Onsager's bound for 20 ions in a round harmonic trap

20 classical point ions move in three dimensions: 6 of kind A (charge q = 1, stiffness s = 1), 8 of kind B (charge q = 1, stiffness s = 3), 3 of kind C (charge q = 1, stiffness s = 4) and 3 of kind D (charge q = 1, stiffness s = 8). A pair at distance r has the energy qq′/r, and the trap gives each particle qsρ²/2, where ρ is its distance from the centre. Enclose the lowest energy E₀.

Bounds are rounded outwards (lower ones down, upper ones up). Percentage gaps come from the printed bounds.

Onsager's idea is to smear each charge over a ball of radius a. By Newton's theorem that can only lower the repulsions, and it adds the self-energy 3q²/(5a). The result is a charged fluid, whose energy is convex in its density, so it can't lie below the fluid's equilibrium.

The fluid. A layer that encloses the charge y balances at ρ³ = y/s, and adds (3/2)(sy²)^(1/3) per unit charge, whose integral is 0.9(sy⁵)^(1/3). Stiffer kinds lie inside, with empty gaps between them.
kind | y | ρ | energy
D | 0 to 3 | 0 to 0.721 | 11.23
C | 3 to 6 | 0.909 to 1.145 | 19.39
B | 6 to 14 | 1.26 to 1.671 | 79.84
A | 14 to 20 | 2.41 to 2.714 | 59.43
The total is 169.89.

Smearing also raises a particle's trap energy by (3/10)qsa². The two costs are least at a³ = q/s, when the ball has the fluid's density, and then total 0.9q²/a. The table uses the unrounded a.
kind | a | cost each | cost in all
A | 1 | 0.9 | 5.40
B | 0.6934 | 1.29802 | 10.38
C | 0.63 | 1.42866 | 4.29
D | 0.5 | 1.8 | 5.40
Subtracting 25.47 gives E₀ ≥ 144.42.

The best of 300 numerical descents gives 144.42 ≤ E₀ ≤ 148.70. Its particles lie at these ρ:
kind | fluid | crystal | 2a | median distance to the nearest particle of any kind
A | 2.41–2.71 | 6 at 2.44–2.46 | 2.00 | 1.74
B | 1.26–1.67 | 8 at 1.34–1.39 | 1.39 | 1.09
C | 0.91–1.14 | 3 at 1.03–1.09 | 1.26 | 1.00
D | 0.00–0.72 | 3 at 0.43–0.46 | 1.00 | 0.75

Overlapping balls account for 0.8% of the gap (uncertified, from unrounded values): 1 AC pair within 1.63, the closest at 1.61 (under 0.1%); 4 BB pairs within 1.39, the closest at 1.28 (under 0.1%); 8 BC pairs within 1.32, the closest at 1.21 (under 0.1%); 8 BD pairs within 1.19, the closest at 1.02 (0.1%); 6 CD pairs within 1.13, the closest at 0.98 (under 0.1%) and 3 DD pairs within 1.00, the closest at 0.75 (0.7%). The rest is the smeared crystal's energy above the fluid's. Relative to the correlation energy, 21.19, by which the crystal undercuts the 169.89 of the fluid, the gap is 20%. Other shapes, each at its best size, do no better:
smearing | lower bound | gap
hollow spheres | 143.15 | 26%
Gaussian clouds | 143.56 | 24%
balls of one radius, 0.672 | 143.10 | 26%

By the virial theorem the trap holds a third of E₀, so in any ground state its energy is between 48.14 and 49.57.